Rydberg blockade on a butterfly with four outer sites, at detuning Δ = 1

Among 8 atoms, the blockaded pairs are 1–2, 1–3, 1–4, 1–5, 1–6, 2–3, 2–4, 2–7, 2–8, 3–5, 3–7, 4–6, 4–8. No such pair may be doubly excited. In units of half the Rabi frequency, H = −Σ σˣᵢ − Δk on the allowed configurations, where k counts excited atoms and Δ = 1. Bound the lowest energy E₀.

Bounds, including those on Hψ/ψ, ⟨k⟩ and the cliques' levels, are rounded outwards (lower ones down, upper ones up). Widths come from the printed bounds.

Keeping the blockade only inside the cliques {1,3,5}, {2,4,8}, {6}, {7} enlarges the space, which can only lower the energy. Each clique is then a superatom whose drive grows as √size, with lowest level −(1 + √(1 + 4×3))/2 > −2.303 and −(1 + √(1 + 4×1))/2 > −1.619, so E₀ ≥ −2×2.303 − 2×1.619 = −7.844.

Off-diagonal elements are ≤ 0, so E₀ ≥ min Hψ/ψ for any ψ > 0 (Barta). The N(k) configurations with k excitations leave at most F(k) atoms free to be excited. Take ψ = 1ᵏ. Then Hψ/ψ (last column) is lowest for an excited set that leaves the most free:
k | N | such a set | its free atoms | F | −k − k − F ≥
0 | 1 | {} | {1…8} | 8 | −8
1 | 8 | {5} | {2,4,6,7,8} | 5 | −7
2 | 15 | {5,6} | {2,7,8} | 3 | −7
3 | 8 | {5,6,7} | {8} | 1 | −7
4 | 1 | {5,6,7,8} | {} | 0 | −8
So this ψ gives E₀ ≥ −8.00. From above, ψ = 1.2ᵏ weights the rows by N×1.44ᵏ ≈ 1, 11.5, 31.1, 23.9, 4.30. The unrounded weights give ⟨k⟩ ≥ 2.264, so E₀ ≤ −(1 + 2/1.2)⟨k⟩ ≤ −6.03.

Now let ψ be any function of k. Barta gives E₀ ≥ −7.14 if every ratio r(k) = ψ(k+1)/ψ(k) has F(k)r(k) ≤ 7.14 − k − k/r(k−1). Rounding each down:
  r(0) = 7.14/8 → 0.892
  r(1) = (7.14 − 1 − 1/0.892)/5 → 1.003
  r(2) = (7.14 − 2 − 2/1.003)/3 → 1.048
  r(3) = (7.14 − 3 − 3/1.048)/1 → 1.277
and finally 7.14 − 4 − 4/1.277 ≈ 0.0077 ≥ 0. This is a tridiagonal eigenproblem with squared off-diagonals (k+1)F(k) = 8, 10, 9, 4. Rayleigh's upper bound replaces F(k) by its mean (k+1)N(k+1)/N(k), giving 8, 2²×15/8 ≈ 7.50, 3²×8/15 ≈ 4.80, 4²×1/8 ≈ 2.00.

Or each excited atom brings its own factor:
atoms | neighbours | factor | true occupation ≈
5, 6, 7, 8 | 5: {1,3} | 1.34 | 0.64
3, 4 | 3: {1,2,5,7} | 0.4 | 0.02
1, 2 | 1: {2…6} | 0.4 | 0.02
Of the 33 configurations, none is worse than the first of these three:
  {3,4} excited, none free: −2 − 2/0.4 ≥ −7.000
  {4,5,7} excited, none free: −3 − 1/0.4 − 2/1.34 ≥ −6.993
  {2,5,6} excited, none free: −3 − 1/0.4 − 2/1.34 ≥ −6.993
So E₀ ≥ −7.000, against −8.00 with one factor.

Barta's and Rayleigh's bounds, each optimized separately, with parameters counted after symmetry and widths relative to the 2.6321 that driving provably gains below −4:
  ψ(k), from the two tridiagonal eigenvalues (4 parameters): [−7.1375, −6.1370], 38%
  a factor per excited atom (3 parameters): [−6.9786, −6.6247], 13%
  × a function of k (6 parameters): [−6.6834, −6.6294], 2.1%
  × a factor per free atom (8 parameters): [−6.6536, −6.6319], 0.82%
  × second-neighbour pair factors (12 parameters): [−6.63229, −6.63210], 0.0072%
  eigenvector (all 33 configurations): [−6.63211, −6.63210]

Eigenvectors also give E₀ ≥ −6.0012 at Δ = 0.75 and −7.3259 at 1.25. By concavity in Δ, the ground state's ⟨k⟩ lies between 4(6.6321 − 6.0012) = 2.5236 and 4(7.3259 − 6.6321) = 2.7752.